Proving the ground-state spin of an eight-site piece of the triangular lattice as a site energy varies

The sites, with one orbital each, lie on a triangular grid:

   1       2
 3   4       5   6
       7   8

The eight nearest-neighbour bonds are 3–4, 5–6, 7–8, 1–3, 1–4, 2–5, 4–7 and 5–8. The Hamiltonian is H = −t Σ hᵢⱼ + U Σ nᵢ↑nᵢ↓, where hᵢⱼ = Σσ (c†ᵢσ cⱼσ + h.c.) hops along a bond. Here t = 1 and U = 4, so energies are in units of t.

Let H(λ) be this Hamiltonian with the energy of site 5 lowered by λ. E(S) is the finite model's lowest energy with eight electrons and total spin S. Which spin is lowest at each point of 3 ≤ λ ≤ 6?

Lower bounds are rounded down, intervals where the spin is proved are rounded inwards, and those that contain a crossing outwards. Percentages come from the printed intervals.

Values on a grid prove nothing in between, but each E is a minimum of functions linear in λ, and so is concave. It therefore lies above the chord through any two lower bounds, between their points, and below the straight line ⟨H(λ)⟩ of any one trial state, whose slope is that state's occupation of the shifted sites, with a minus sign. The lower bounds below come from verified Cholesky factorizations (the numbers of multiplets are 1764 for S = 0 and 2352 for S = 1; 25 s in all), and the lines from the lowest state at each point, rounded upwards.

λ | E(0) ≥ | line above E(0) | E(1) ≥ | line above E(1) | other spins ≥
3 | −7.4936 | −2.733 − 1.5868λ | −7.6467 | −3.4166 − 1.41λ | −6.8814
4 | −9.1814 | −2.1104 − 1.7677λ | −9.1944 | −2.447 − 1.6868λ | −8.3009
4.2 | −9.5373 | −2.017 − 1.7905λ | −9.5365 | −2.2605 − 1.7323λ | −8.6495
4.5 | −10.0789 | −1.8933 − 1.8189λ | −10.0647 | −2.0267 − 1.7861λ | −9.2046
5 | −10.9979 | −1.7223 − 1.855λ | −10.9738 | −1.7478 − 1.8451λ | −10.1435
6 | −12.8782 | −1.4712 − 1.9011λ | −12.8527 | −1.4276 − 1.9041λ | −12.0525

The lines above E(0) from λ = 5 and 6 meet at λ ≈ 5.44685, at a height of −11.8262. The nearest rival chord, under E(1), is at −11.8134 there and clears both ends too, so S = 0 on that whole interval. Between λ = 4 and 4.2, the chord under E(0) minus the line −2.447 − 1.6868λ above E(1) goes from 0.0128 to −0.00574, which gives S = 1 from 4 up to 4.138. Between λ = 4.5 and 4.2, the chord under E(1) minus the line −1.8933 − 1.8189λ above E(0) goes from 0.01365 to −0.00382, which gives S = 0 from 4.5 down to 4.266. The points were chosen one at a time, each near the middle of a long stretch that was still open. Using every interval's chords and the lines from its two ends, they decide this much:

point added | proved | share of the range left open
3 and 6 | S = 1 on (3, 3.39); S = 0 on (5.85, 6) | 82%
5 | S = 1 on (3, 3.44); S = 0 on (4.88, 6) | 48%
4 | S = 1 on (3, 4.09); S = 0 on (4.69, 6) | 20%
4.5 | S = 1 on (3, 4.11); S = 0 on (4.33, 6) | 7.3%
4.2 | S = 1 on (3, 4.175); S = 0 on (4.193, 6) | 0.60%

The triplet and the singlet cross somewhere in 4.175 ≤ λ ≤ 4.193. At λ = 4.2 their lines' slopes are −1.7323 and −1.7905, so raising λ favours the singlet.